56 spin-polarized electrons in a three-dimensional parabolic dot

N = 56 spin-polarized electrons have H = Σ½(pᵢ² + rᵢ²) + ΣV(rᵢⱼ) on ℝ³, in oscillator units, with V = 4/r for each of 1540 pair distances r. This is Hooke's atom with ω = 1/16 in atomic units. E is the ground-state energy.

Bounds are rounded outwards (lower ones down, upper ones up), and the constants in the tangent bound in the safe direction; a tiny safety margin can shift even round values. Gaps come from the printed numbers.

Filling shells gives 1 × 1.5 + 3 × 2.5 + 6 × 3.5 + 10 × 4.5 + 15 × 5.5 + 21 × 6.5 = 294 for V = 0, of which 292.5 is internal. Keeping fractions x of the internal kinetic energy and y of the trap leaves 292.5√(xy).

Tangent: convexity in r² gives 1/r ≥ 3/(2 × 6.25) − r²/(2 × 6.25³). Over 1540 pairs that uses 56 × 4/6.25³ ≤ 0.917504 of the trap, so E ≥ 1.5 + 292.5√0.082496 + 9240/6.25, at least 1563.91.

Pairs: give them 0.4 of the kinetic energy and 0.96 of the trap, as 0.8p²/56 + 0.96r²/112 + 4/r each. Its levels are certified to be at least 0.9945 in odd states. So E ≥ 1.5 + 292.5√(0.6 × 0.04) + 1540 × 0.9945 ≥ 1578.34. Giving them everything, as Hall and Post do, yields 1573.83.

Onsager: centre a countercharge 56 on the centre of mass, ρ = 0, filling a ball of radius 6.2. Its potential is at least 84(1 − ρ²/115.32)/6.2, and its self-energy is 1881.6/6.2. Spreading each electron in a ball of radius 6.2/∛56 costs at most 0.9∛56/6.2. As field energy is positive, ΣV + 0.93988 × ½Σρᵢ² ≥ 4 × (455.226 − 31.101) up to rounding, so E ≥ 1.5 + 292.5√0.06012 + 1696.500, at least 1769.71.

From above, take the closed-shell determinant at internal frequency Ω. By relative quanta q, with 1/r in units of √(Ω/2π):
q | pairs | ⟨1/r⟩ | product
1 | 22953/64 | 4/3 | 478.188
3 | 8155/16 | 1 | 509.688
5 | 13083/32 | 5/6 | 340.703
7 | 3339/16 | 35/48 | 152.168
9 | 3465/64 | 21/32 | 35.530
The sum is 1516.277, so the energy is 1.5 + 146.25(Ω + 1/Ω) + 2419.628√Ω, and Ω = 0.24 gives E ≤ 1831.35.

Relative to the shift 1831.35 − 294, the gaps are 17% for the tangent, 16% for pairs and 4.0% for Onsager, so 1769.71 ≤ E ≤ 1831.35.

For other N:
N | free | tangent point | tangent bound | radius | Onsager | Ω | upper
28 | 119 | 5.05 | 493.03 | 5 | 542.65 | 0.3 | 570.17
55 | 287.5 | 6.2 | 1517.90 | 6.15 | 1716.38 | 0.24 | 1776.89
57 | 301.5 | 6.25 | 1610.79 | 6.25 | 1823.70 | 0.23 | 1887.07
112 | 742 | 7.8 | 4958.19 | 7.75 | 5721.12 | 0.19 | 5864.99